Bottom of the lowest band, from local energies, in a body-centred tetragonal lattice with space group I4̄2m

A particle in the infinite continuum has H = −∇² + V, where

V = 4 C₁ − 5 C₂
C₁ = cos x cos z + cos y cos z
C₂ = sin 2x sin y sin z + sin x sin 2y sin z

The coordinates are the phases bᵢ·r of the conventional cell's reciprocal basis, so ∇² = ∂x² + ∂y² + 1.5∂z², with energies in units of ħ²b₁²/2m. Reciprocal vectors G = (h, j, l) have integer entries with h + j + l even, and |G|² = h² + j² + 1.5l². Bound the least energy E₀, which is measured from V's mean.

Bounds are rounded outwards (lower ones down, upper ones up). Percentages come from the printed numbers.

Term by term V ≥ −(4×2 + 5×2) = −18, and subdividing the cell proves V ≥ v = −9.14. To improve on E₀ ≥ −9.14, write H = (∇ + ∇S)†·(∇ + ∇S) + ε, with S real and periodic. Here ε = V + ∇²S − |∇S|² is the local energy of exp(−S). The first term is nonnegative and annihilates exp(−S), so min ε ≤ E₀ ≤ max ε (Barta).

Build S from C₁ and C₂. Each symmetrized wave C below has −∇²C = tC, so its coefficient in ∇Cᵢ·∇Cⱼ is that in CᵢCⱼ times (tᵢ + tⱼ − t)/2.

wave | t | size at most
C₁ | 2.5 | 2
C₂ | 6.5 | 2
C₃ = cos x cos y | 2 | 1
C₄ = cos 2x + cos 2y | 4 | 2
C₅ = cos 2z | 6 | 1
C₆ = cos x cos y cos 2z | 8 | 1
C₇ = sin x sin y sin 2z | 8 | 1
C₈ = cos 3x cos y + cos x cos 3y | 10 | 2
C₉ = cos 2x cos 2z + cos 2y cos 2z | 10 | 2
C₁₀ = sin 2x sin 2y sin 2z | 14 | 1
C₁₁ = cos 4x + cos 4y | 16 | 2
C₁₂ = cos 3x cos y cos 2z + cos x cos 3y cos 2z | 16 | 2
C₁₃ = sin 3x sin y sin 2z + sin x sin 3y sin 2z | 16 | 2
C₁₄ = cos 3x cos 3y | 18 | 1
C₁₅ = cos 4x cos 2y + cos 2x cos 4y | 20 | 2
C₁₆ = cos 4x cos 2z + cos 4y cos 2z | 22 | 2
C₁₇ = cos 3x cos 3y cos 2z | 24 | 1
C₁₈ = cos 4x cos 2y cos 2z + cos 2x cos 4y cos 2z | 26 | 2

C₁² = 1/2 + C₃ + (1/4) C₄ + (1/2) C₅ + C₆ + (1/4) C₉, so |∇C₁|² = 5/4 + (3/2) C₃ + (1/8) C₄ − (1/4) C₅ − (3/2) C₆ − (5/8) C₉
C₁C₂ = (1/2) C₇ + (1/2) C₁₀ + (1/4) C₁₃, so ∇C₁·∇C₂ = (1/4) C₇ − (5/4) C₁₀ − (7/8) C₁₃
C₂² = 1/4 + (1/4) C₃ − (1/8) C₄ − (1/4) C₅ − (1/4) C₆ − (1/4) C₈ + (1/8) C₉ − (1/8) C₁₁ + (1/4) C₁₂ + (1/4) C₁₄ + (1/8) C₁₅ + (1/8) C₁₆ − (1/4) C₁₇ − (1/8) C₁₈, so |∇C₂|² = 13/8 + (11/8) C₃ − (9/16) C₄ − (7/8) C₅ − (5/8) C₆ − (3/8) C₈ + (3/16) C₉ + (3/16) C₁₁ − (3/8) C₁₂ − (5/8) C₁₄ − (7/16) C₁₅ − (9/16) C₁₆ + (11/8) C₁₇ + (13/16) C₁₈

For S = s₁C₁ + s₂C₂, ε has mean −1.25 s₁² − 1.625 s₂², and its terms include C₁ times 4 − 2.5 s₁ and C₂ times −5 − 6.5 s₂.

The coefficients 1.6 and −10/13 would make ∇²S cancel V. Tuned for a term-by-term estimate, S = 0.24 C₁ − 0.44 C₂ gives
ε = −0.3866 + 3.4 C₁ − 2.14 C₂ − 0.3526 C₃ + 0.1017 C₄ + 0.1838 C₅ + 0.2074 C₆ + 0.0528 C₇ + 0.0726 C₈ − 0.0003 C₉ − 0.264 C₁₀ − 0.0363 C₁₁ + 0.0726 C₁₂ − 0.1848 C₁₃ + 0.121 C₁₄ + 0.0847 C₁₅ + 0.1089 C₁₆ − 0.2662 C₁₇ − 0.1573 C₁₈.
The waves add up to at most 14.167 in size, so E₀ ≥ −14.56, which is no better than v.

Tuned for the true minimum, S = 0.67 C₁ − 0.46 C₂ gives
ε = −0.904975 + 2.325 C₁ − 2.01 C₂ − 0.9643 C₃ + 0.0629125 C₄ + 0.297375 C₅ + 0.8056 C₆ + 0.1541 C₇ + 0.07935 C₈ + 0.2408875 C₉ − 0.7705 C₁₀ − 0.039675 C₁₁ + 0.07935 C₁₂ − 0.53935 C₁₃ + 0.13225 C₁₄ + 0.092575 C₁₅ + 0.119025 C₁₆ − 0.29095 C₁₇ − 0.171925 C₁₈.
At (0, 0, π), ε ≈ −4.65, and subdivision proves −4.75 ≤ ε ≤ 4.7 everywhere.

Since min ε is concave in S, it can be maximized numerically, and then proved by subdivision. The listed waves join S in order of their terms' sizes in the last ε above. The shortfall is measured from the upper end of −3.644 ≤ E₀ ≤ −3.643, which Ritz's method and a Schur complement give in 583 fully symmetric functions (the ground state is positive, so it has that symmetry).

waves in S | rounded coefficients of C₁, C₂ | E₀ ≥ | relative shortfall | time
C₁ and C₂ | 0.66, −0.46 | −4.75 | 30% | 0.4 s
+ C₃, C₁₃ | 0.72, −0.49 | −4.39 | 21% | 1.5 s
+ C₆, C₉, C₁₀ | 0.83, −0.52 | −4.23 | 16% | 2.7 s
+ C₅, C₁₅, C₁₆, C₁₇, C₁₈ | 0.90, −0.55 | −4.04 | 11% | 0.5 s
+ C₄, C₇, C₈, C₁₁, C₁₂, C₁₄ | 0.88, −0.52 | −3.89 | 6.8% | 0.6 s
+ 18 more from the previous row's ε | 0.97, −0.59 | −3.75 | 2.9% | 1.3 s

Add one wave to C₁ and C₂ and optimize again, for six of the 16 others. C₃ with a rounded coefficient of −0.19 gives E₀ ≥ −4.53 (removing 20% of the shortfall), C₆ with 0.050 gives −4.66 (8.1%), C₉ with 0.020 gives −4.70 (4.5%), C₁₀ with −0.028 gives −4.72 (2.7%) and C₁₈ with −0.0073 gives −4.72 (2.7%). C₁₃ removes little or nothing.

Second-order perturbation theory gives −4²×(1/2)/2.5 − 5²×(1/4)/6.5 ≈ −4.162, which is provably too low, by about 14% of |E₀|.